Casimir bounds for V₅ as an edge-capped cubane

Sites 1, 2 are V³⁺ (s = 1); sites 3, 4, 5 are V⁴⁺ (s = 1/2). H = Σ J Sᵢ·Sⱼ over 8 bonds (model values, cm⁻¹):
J = 60 on 3–4
J = 30 on 1–2
J = 20 on 1–3, 1–4, 1–5, 2–3, 2–4, 2–5
Bound E₀, the lowest of its 72 energies, by splitting H into solvable pieces.

Bounds are rounded outwards (lower ones down, upper ones up). Gaps come from the printed bounds.

If H is a sum of pieces, E₀ is at least the sum of their lowest eigenvalues. S(A) sums the spins on the sites A, so S(A)² = Σ s(s+1) + 2Σ Sᵢ·Sⱼ. Two such spins of sizes a and b, coupled to c (written a ⊗ b → c), have S(A)·S(B) = [c(c+1) − a(a+1) − b(b+1)]/2. Images are under the 4 symmetries generated by (3 4) and (1 2).

Minimizing each bond, E₀ ≥ −30×1×(1 + 1) − 6×20×(1/2)×(1 + 1) − 60×(1/2)×(1/2 + 1) = −225. That would need S₁·S(2,3,4,5) = −2 − 3×1 = −5, below its minimum −3.5.

A star is a site with some of its neighbours. A linear program shares the couplings among stars:
  15 S₁·S(2,3,4,5) ≥ −15×1×(5/2 + 1) = −52.5; likewise S₂·S(1,3,4,5)
  5 S₃·S(1,2,4) ≥ −5×(1/2)×(5/2 + 1) = −8.75; likewise S₄·S(1,2,3)
  5 S₅·S(1,2) ≥ −5×(1/2)×(2 + 1) = −7.5
  50 S₃·S₄ ≥ −50×(1/2)×(1/2 + 1) = −37.5
Pairs in several pieces get their full J: 2×15 = 30 on 1–2; 15 + 5 = 20 on 1–3, 1–5; 50 + 2×5 = 60 on 3–4 (and pairs equivalent by symmetry). So E₀ ≥ −2×52.5 − 2×8.75 − 7.5 − 37.5 = −167.5. No weights do better: ⟨Sᵢ·Sⱼ⟩ = −1.75 on 1–2; −0.5 on 1–3, 1–4, 2–3, 2–4; −0.75 on 1–5, 2–5, 3–4 obeys all such inequalities at this energy. But it makes S(1,2,3,4)² = 5.5 + 2×(−1.75 − 4×0.5 − 0.75) = −3.5, below its minimum 0.

Adding triangles and tetrahedra:
  10 S(1,2,3,4)² ≥ 0
  5 S(1,2,5)² ≥ 5×(1/2)×(3/2) = 3.75
  10 S₅·S(1,2) ≥ −10×(1/2)×(2 + 1) = −15
  40 S₃·S₄ ≥ −40×(1/2)×(1/2 + 1) = −30
Pairs in several pieces get their full J: 20 + 10 = 30 on 1–2; 2×10 = 20 on 1–5; 40 + 20 = 60 on 3–4. Subtract the squares' s(s+1) terms, 30×2 + 25×0.75 = 78.75. So E₀ ≥ 3.75 − 15 − 30 − 78.75 = −120. Bicliques such as S(1,2)·S(3,4,5) gain nothing.

S(A)², S(B)² and S(A)·S(B) commute, so mixed pieces are solvable too, bonded or not:
  20 S(1,2)·S(3,4) + 5 S(1,2)² + 15 S(3,4)² is least at 2 ⊗ 1 → 1: 20×(−3) + 5×6 + 15×2 = 0
  10 S(1,2,5)² ≥ 10×(1/2)×(3/2) = 7.5
  30 S₃·S₄ ≥ −30×(1/2)×(1/2 + 1) = −22.5
Pairs in several pieces get their full J: 20 + 10 = 30 on 1–2; 2×30 = 60 on 3–4. Subtract the squares' s(s+1) terms, 30×2 + 40×0.75 = 90. So E₀ ≥ 7.5 − 22.5 − 90 = −105.

Any state's mean energy bounds E₀ from above. A collinear state with 2, 3 down frustrates 1–4, 1–5, 2–3 and gives −30 − 15 − 3×10 + 3×10 = −45. In a coupled state Sᵢ acts as gᵢS(A) (projection theorem), with g = 1 at first. Joining A to B adds the energy K times the product S(A)·S(B), where K = Σ J gᵢgⱼ over the bonds between them:
  S₃ with S₄, 1/2 ⊗ 1/2 → 0: product (0 − 0.75 − 0.75)/2 = −0.75, K = 60, energy −45.
  S₁ with S₂, 1 ⊗ 1 → 0: product (0 − 2 − 2)/2 = −2, K = 30, energy −60.
So E₀ ≤ −45 − 60 = −105, with S = 1/2 carried by S₅.

method | certified E₀ | relative gap to −105.00
8 bonds | ≥ −225.00 | 114%
+ 31 stars | ≥ −167.50 | 60%
+ 6 triangles and tetrahedra | ≥ −120.00 | 14%
+ 6 bicliques | ≥ −120.00 | 14%
3 pieces as above | ≥ −105.00 | 0
SDP, ⟨O†O⟩ ≥ 0 for O linear in the spins (5 moments, <0.1 s) | ≥ −111.43 | 6.1%
SDP, O quadratic (16 moments, <0.1 s) | ≥ −105.55 | 0.52%
collinear | ≤ −45.00 | 57%
coupled | ≤ −105.00 | 0

The bounds meet: E₀ = −105 cm⁻¹ exactly, and the coupled state minimizes every piece of the last split at once.